The ground-state spin of Mn₇ as a 7-site fragment of the face-centred cubic lattice

Sites 1, 7 are Mn²⁺ (s = 5/2); sites 2, 6 are Mn⁴⁺ (s = 3/2); sites 3, 4, 5 are Mn³⁺ (s = 2). H = Σ J Sᵢ·Sⱼ over 8 bonds (model values, cm⁻¹):
J = 60 on 2–5, 3–6, 4–6, 5–6
J = 20 on 3–5, 4–5
J = −4 on 1–2, 6–7
Without diagonalizing, which total spin from 0 to 14 has the least energy E(S)? M is the total Sᶻ.

Bounds are rounded outwards (lower ones down, upper ones up). Differences and the percentage come from the printed bounds.

Lieb–Mattis fails on the loop 3–5–6–3, with its 3 antiferromagnetic bonds. A best collinear state turns 3, 4, 5 down and frustrates 3–5, 4–5, for an energy −910 + 2×160 = −590 and |M| = 2.

S(A) sums the spins on the sites A, and a ⊗ b → c gives the sizes of two spins and of their sum. In a coupled state Sᵢ acts as gᵢS(A) (projection theorem), with g = 1 at first. Joining A to B adds the energy K times the product S(A)·S(B), where K = Σ J gᵢgⱼ over the bonds between them:
  Align S(3,4) to 4: g = 1/2.
  S₂ with S₅, 3/2 ⊗ 2 → 1/2: product (0.75 − 3.75 − 6)/2 = −4.5, K = 60, energy −270; g scales by (3.75 − 4.5)/0.75 = −1 and 2.
  S(3,4) with S₇, 4 ⊗ 5/2 → 3/2: product (3.75 − 20 − 8.75)/2 = −12.5, K = 0, energy 0; g scales by (20 − 12.5)/3.75 = 2 and −1.
  S(2,5) with S(3,4,7), 1/2 ⊗ 3/2 → 2: product (6 − 0.75 − 3.75)/2 = 0.75, K = 2×20×2 = 80, energy 60; g scales by (0.75 + 0.75)/6 = 1/4 and 3/4.
  S(2,3,4,5,7) with S₆, 2 ⊗ 3/2 → 1/2: product (0.75 − 6 − 3.75)/2 = −4.5, K = 2×60×(3/4) + 60×(1/2) − 4×(−3/4) = 123, energy −553.5; g scales by (6 − 4.5)/0.75 = 2 and −1.
  S₁ with S(2…7), 5/2 ⊗ 1/2 → 2: product (6 − 8.75 − 0.75)/2 = −1.75, K = −4×(−1/2) = 2, energy −3.5.
So min E ≤ −270 + 60 − 553.5 − 3.5 = −767, with S = 2. A matrix-product state certifies E(3) ≤ −778.13. Any sector with a lower bound above that is out.

Split H − 200M into solvable pieces, whose minima add up to a lower bound. M′ is a piece's own M:
  −4 S₁·S₂ is least at 5/2 ⊗ 3/2 → 4: 4×(−3.75) = −15
  60 S₂·S₅ − 140M′ is least at 3/2 ⊗ 2 → 3/2: 60×(−3) − 140×(3/2) = −390
  20 S₅·S₆ is least at 2 ⊗ 3/2 → 1/2: 20×(−4.5) = −90
  −4 S₆·S₇ is least at 3/2 ⊗ 5/2 → 4: 4×(−3.75) = −15
  40 S₆·S(3,4) − 140M′ is least at 3/2 ⊗ 4 → 5/2: 40×(−7.5) − 140×(5/2) = −650
  10 S(3,5,6)² − 30M′ is least at spin 1/2: 10×0.75 − 30×(1/2) = −7.5; likewise S(4,5,6)²
Bonds in several pieces get their full J: 40 + 20 = 60 on 3–6; 3×20 = 60 on 5–6 (and bonds equivalent by symmetry). The pieces' fields total 0 on 1, 7; 140 on 2; 140 + 30 = 170 on 3, 4; 140 + 2×30 = 200 on 5, 6. The field missing on single spins costs at most 2×200×(5/2) + 60×(3/2) + 2×30×2 = 1210. Subtract the squares' s(s+1) terms, 315. The sum is −15 − 390 − 90 − 15 − 650 − 2×7.5 − 1210 − 315 = −2700, so at M = S, E(S) ≥ −2700 + 200S. That reaches −778.13 at S ≈ 9.61, and excludes S ≥ 10.

A moment bound minimizes ⟨H⟩ requiring only ⟨O†O⟩ ≥ 0 for spin polynomials O of a given degree (at degree 3, scalars and vectors on connected sites), and that S² acts as S(S+1) in the moments used. Optimality adds two facts about a sector's lowest state: ⟨[H, Sᵢ·Sⱼ×Sₖ]⟩ = 0, and ⟨[O, [H, O]]⟩ ≥ 0 for O = Σ c Sᵢ·Sⱼ. Certified bounds on E(S) (costs are for S = 3), with a dash where one wasn't run:
S | multiplets | degree 1 (16 moments, <0.1 s) ≥ | degree 2 (167, <0.1 s) ≥ | + optimality (167, 0.2 s) ≥ | + degree 3 (460, 0.4 s) ≥ | trial ≤
0 | 229 | −946.57 | −779.24 | −778.29 | −772.59 | –
1 | 648 | −957.65 | −784.48 | −783.36 | −777.69 | –
2 | 960 | −963.28 | −788.41 | −786.91 | −781.25 | −777.11
3 | 1124 | −966.74 | −790.35 | −788.80 | −782.45 | −778.13
4 | 1135 | −967.94 | −789.50 | −788.23 | −781.35 | −777.40
5 | 1020 | −966.52 | −786.77 | −785.62 | −778.53 | −774.81
6 | 826 | −962.04 | −782.01 | −780.93 | −773.74 | –
7 | 605 | −953.75 | −774.61 | – | – | –
8 | 400 | −940.01 | −756.96 | – | – | –
9 | 237 | −915.35 | −679.58 | – | – | –
The spins not listed are already excluded.

Degree 1 removes none; degree 2 removes S = 7, 8 and 9; optimality removes none; degree 3 removes S = 0, 1 and 6. E(3) is enclosed to 4.32 cm⁻¹ (0.56% of 778.13). The bounds don't decide among S = 2 to 5. The trial energy for S = 4 is 0.73 cm⁻¹ above that for 3, and E(4) is enclosed to 3.95.

Uncertified mean ⟨Sᶻᵢ⟩ at M = S = 3 in the last relaxation (trial state in brackets): 2.45 (2.42) on {1}, 0.58 (0.68) on {2}, 0.30 (0.21) on {3,4}, −0.82 (−0.97) on {5}, 0.08 (0.17) on {6}, 0.12 (0.28) on {7}. Over all sites they add up to M, apart from rounding.